Lowest energy at 8 flux quanta per cell in a hexagonal lattice with plane group p3

A spinless charge in the infinite plane has H = (−i∇ − A)² + V, with

V = −0.05 C₁ − 0.05 C₂
C₁ = cos x + cos y + cos(x − y)
C₂ = sin(3x − y) − sin(2x − 3y) − sin(x + 2y)

The coordinates are the phases bᵢ·r of the cell's reciprocal basis, so ∇² = ∂x² + ∂x∂y + ∂y², with energies in units of ħ²b₁²/2m. Reciprocal vectors G = (h, j) have integer entries, and |G|² = h² + hj + j². Lengths are in units of 1/b₁. The field B = curl A is uniform, and B times the cell's area is 2π × 8. Bound the bottom E₀ of the spectrum.

Bounds are rounded outwards (lower ones down, upper ones up) unless marked ≈, and the factors exp(−X/2) and √(1 − exp(−X)) below are rounded up. Percentages come from the printed numbers.

The cell's area is 4π²/√0.75, so B ≈ 1.1026578, and without V the Landau levels are (2n + 1)B. Term by term V ≥ −(0.05×3 + 0.05×3) = −0.3, and subdividing the cell proves V ≥ v = −0.208. Hence E₀ ≥ B + v ≥ 0.8946. By the diamagnetic inequality, E₀ is also at least its value with no field, which plane waves put above −0.0045. To mix the two, let K = (−i∇ − A)² ≥ B and write H = 0.9K + (0.1K + V). The bracket is at least the bottom of −0.1∇² + V, which plane waves put above −0.0497. So E₀ ≥ 0.9B − 0.0497 ≥ 0.9426, better than either.

Let P project on the lowest Landau level. It turns a wave exp(iG·r) into exp(−X/2) times a unitary, with X = |G|²/2B. These are the waves of V and V²:

wave | G² | sum of coefficients' sizes ≤ | X | exp(−X/2) ≤
C₁ | 1 | 3 | 0.453 | 0.798
C₂ | 7 | 3 | 3.17 | 0.205
C₃ = cos(2x − y) + cos(x − 2y) + cos(x + y) | 3 | 3 | 1.36 | 0.507
C₄ = sin(2x − y) − sin(x − 2y) − sin(x + y) | 3 | 3 | 1.36 | 0.507
C₅ = cos 2x + cos 2y + cos(2x − 2y) | 4 | 3 | 1.814 | 0.404
C₆ = sin 2x − sin 2y − sin(2x − 2y) | 4 | 3 | 1.814 | 0.404
C₇ = cos(3x − y) + cos(2x − 3y) + cos(x + 2y) | 7 | 3 | 3.17 | 0.205
C₈ = sin(3x − 2y) − sin(2x + y) − sin(x − 3y) | 7 | 3 | 3.17 | 0.205
C₉ = sin 3x − sin 3y − sin(3x − 3y) | 9 | 3 | 4.081 | 0.130
C₁₀ = sin(4x − 2y) − sin(2x − 4y) − sin(2x + 2y) | 12 | 3 | 5.44 | 0.066
C₁₁ = sin(4x − y) − sin(3x − 4y) − sin(x + 3y) | 13 | 3 | 5.89 | 0.053
C₁₂ = cos(5x − 4y) + cos(4x + y) + cos(x − 5y) | 21 | 3 | 9.52 | 0.009
C₁₃ = cos(6x − 2y) + cos(4x − 6y) + cos(2x + 4y) | 28 | 3 | 12.7 | 0.002

So ‖PVP‖ ≤ 0.15×0.798 + 0.15×0.205 = 0.15045. Each wave leaks out of the level with amplitude √(1 − exp(−X)), so the squared coupling to higher levels is at most (0.15×0.604 + 0.15×0.979)² ≤ 0.0564. It's also at most ‖PV²P‖, and
V² = 0.0075 + 0.0025 C₁ + 0.0025 C₃ + 0.0025 C₄ + 0.00125 C₅ + 0.0025 C₆ − 0.0025 C₇ + 0.0025 C₈ + 0.0025 C₉ + 0.0025 C₁₀ + 0.0025 C₁₁ + 0.0025 C₁₂ − 0.00125 C₁₃
makes that at most 0.0075 + 0.0075×0.798 + 0.0075×0.507 + 0.0075×0.507 + 0.00375×0.404 + 0.0075×0.404 + 0.0075×0.205 + 0.0075×0.205 + 0.0075×0.13 + 0.0075×0.066 + 0.0075×0.053 + 0.0075×0.009 + 0.00375×0.002 ≤ 0.0307. The two blocks of H are at least B − 0.15045 ≥ 0.95220 and 3B + v ≥ 3.09997. The 2×2 matrix with that diagonal and squared coupling 0.0307 gives E₀ ≥ 0.9379, which is no improvement. From above, the level's Gaussian state damps each wave by exp(−X). Centred at (0, 0)π, where C₁ ≈ 3.00 and C₂ ≈ 0, it gives E₀ ≤ 1.0074.

The unitaries for (1, 0) and (0, 1) commute up to exp(±2πi × 1/8), so they reduce to 8×8 clock and shift matrices, times phases exp(iθ₁) and exp(iθ₂). Now let P keep N levels. At each θ, Ritz's method gives an upper bound. Any E < (2N + 1)B + v is a lower one if no eigenvalue falls below it on subtracting [PV²P − (PVP)²]/[(2N + 1)B + v − E] (Schur). The best state's energy is stationary in θ, so a grid of half-spacing δ misses it by at most ½Σ|V(G)|(|h| + |j|)²δ² ≈ 1.40δ², an allowance that the lower bounds include.

N | (2N + 1)B + v | E₀ ≥ | E₀ ≤ | width/(B − E₀) | allowance for θ | time
1 | 3.10 | 1.0024 | 1.0052 | 2.8% | 7.4×10⁻⁵ | 1.5 s
2 | 5.31 | 1.00330 | 1.00407 | 0.78% | 7.4×10⁻⁵ | 1.9 s
4 | 9.72 | 1.00355 | 1.00382 | 0.27% | 7.4×10⁻⁵ | 3.3 s
8 | 18.54 | 1.003586 | 1.003664 | 0.079% | 7.4×10⁻⁵ | 11 s

So 1.003586 ≤ E₀ ≤ 1.003664, and the lattice lowers the energy by between 0.098993 and 0.099072. The lowest level's upper bound alone finds 98% of the proved 0.098993. At other fields:

flux quanta | B | E₀ | B − E₀
0 | 0 | [−0.0045, −0.0044] | [0.0044, 0.0045]
4 | 0.55133 | [0.4859, 0.4863] | [0.0650, 0.0655]
8 | 1.1026578 | [1.003586, 1.003664] | [0.098993, 0.099072]
16 | 2.20532 | [2.0771, 2.0774] | [0.1279, 0.1283]